A three-state model of the occupation of 2b₁ in H₂NO⁺, bounded by hand

H₂NO⁺ is planar (yz), with N–O in that order along the twofold axis z. It has N–H = 1.06 Å, N–O = 1.17 Å and ∠HNO = 121°. Take the Coulomb Hamiltonian Ĥ of 8 electrons (8 more are frozen) in 8 orbitals: 1b₂² 5a₁² 1b₁² 2b₂² of Hartree–Fock (RHF) in cc-pVDZ, and the 4 virtual combinations closest to the STO-3G space. A is the occupation of 2b₁, the number of electrons in that orbital.

Keep only the RHF determinant Φ and the normalized parts 1b₁² → 2b₁² of ĤΦ and 5a₁ 1b₁ → 2b₁ 7a₁ of ĤΦ. In that order, rounding defines a finite model. With rows separated by semicolons, the energy above Φ's, in 0.01 Eh, is
H = [0, 20, 23; 20, 77, 22; 23, 22, 168],
and A = 0.1B, with
B = [0, 0, 0; 0, 20, 0; 0, 0, 10].
Enclose ⟨B⟩ in the lowest eigenvector ψ of H, whose eigenvalue is E₀. Bounds are rounded outwards.

The bounds on s² and 2sΔ, and the second proof's energy U, are rounded up before they are used. Widths and the percentage come from the printed numbers.

Without its first row and column, H has Gershgorin discs that start at 77 − 22 = 55 and 168 − 22 = 146. By interlacing, its second eigenvalue is at least β = 55. The discs of B give 0 ≤ B ≤ 20. A trial vector with mean energy U and variance σ² is within an angle of ψ whose sine s obeys s² ≤ σ²/(σ² + (β − U)²). If B has mean b and variance Δ² in it, splitting ψ along and across it gives b − 2sΔ − s²(b − 0) ≤ ⟨B⟩ ≤ b + 2sΔ + s²(20 − b).

Φ itself has U = b = 0, σ² = 20² + 23² = 929 and Δ² = 0. So s² ≤ 929/(929 + 55²) ≈ 0.235, 2sΔ ≤ 0, and ⟨B⟩ lies in [0.0, 4.7].

First-order perturbation theory gives (1, −20/77, −23/168), and 20 times that rounds to v = (20, −5, −3). Then v·v = 434, Hv = (−169, −51, −154) and Bv = (0, −100, −30), so U = −2663/434 ≈ −6.1359, σ² = 54878/434 − U² ≈ 88.797, b = 590/434 ≈ 1.359 and Δ² = 10900/434 − b² ≈ 23.27. So s² ≤ 88.797/(88.797 + 61.136²) ≈ 0.0233, 2sΔ ≤ 1.48, and ⟨B⟩ lies in [−0.2, 3.3].

Correcting each entry but the first by its residual over H_ii − U gives (20, −5 + 81.7/83.1, −3 + 172.4/174.1), and 5 times that rounds to v = (100, −20, −10). Then v·v = 10500, Hv = (−630, 240, 180) and Bv = (0, −400, −100), so U = −69600/10500 ≈ −6.62857, σ² = 486900/10500 − U² ≈ 2.4335, b = 9000/10500 ≈ 0.857 and Δ² = 170000/10500 − b² ≈ 15.46. So s² ≤ 2.4335/(2.4335 + 61.629²) ≈ 0.000641, 2sΔ ≤ 0.200, and ⟨B⟩ lies in [0.65, 1.07].

Correcting each entry but the first by its residual over H_ii − U gives (100, −20 − 107.4/83.6, −10 − 113.7/174.6), and 5 times that rounds to v = (500, −106, −53). Then v·v = 264045, Hv = (−3339, 672, 264) and Bv = (0, −2120, −530), so U = −1754724/264045 ≈ −6.6455491, σ² = 11670201/264045 − U² ≈ 0.034451, b = 252810/264045 ≈ 0.957 and Δ² = 4775300/264045 − b² ≈ 17.17. So s² ≤ 0.034451/(0.034451 + 61.646²) ≈ 9.07×10⁻⁶, 2sΔ ≤ 0.0250, and ⟨B⟩ lies in [0.932, 0.983].

A second proof needs no gap. If H + λB − L is positive, its mean in ψ gives λ⟨B⟩ ≥ L − E₀ ≥ L − U, with U = −6.64554 from the last v. Each L is just under the lowest eigenvalue of H + λB, found numerically, at the best of 12 round λ of each sign. For λ = 0.05 and L = −6.59862 that matrix is [6.59862, 20, 23; 20, 84.59862, 22; 23, 22, 175.09862]. Eliminating from the last row up, exactly but shown rounded, leaves [3.577465, 17.1102; 17.1102, 81.834463], and finally 3.577465 − 17.1102²/81.834463 ≈ 1×10⁻⁵. All pivots are positive, so ⟨B⟩ ≥ (−6.59862 + 6.64554)/0.05 = 0.9384.

For λ = −0.05 and L = −6.6938 that matrix is [6.6938, 20, 23; 20, 82.6938, 22; 23, 22, 174.1938]. Eliminating from the last row up, exactly but shown rounded, leaves [3.656953, 17.095189; 17.095189, 79.915285], and finally 3.656953 − 17.095189²/79.915285 ≈ 1×10⁻⁵. All pivots are positive, so ⟨B⟩ ≤ (−6.6938 + 6.64554)/(−0.05) = 0.9652.

The second proof's interval is 1.9 times narrower than the first proof's best. Together they put ⟨B⟩ in [0.9384, 0.9652], and this model's ⟨A⟩ in [0.09384, 0.09652]. Diagonalization (uncertified) gives E₀ = −6.64574, a second eigenvalue of 74.5 against β = 55, and ⟨B⟩ = 0.952, of whose size the width is 2.8%. With all ¹A₁ states of these orbitals, ⟨A⟩ would be 0.10; the bounds cover neither the truncation nor the rounding.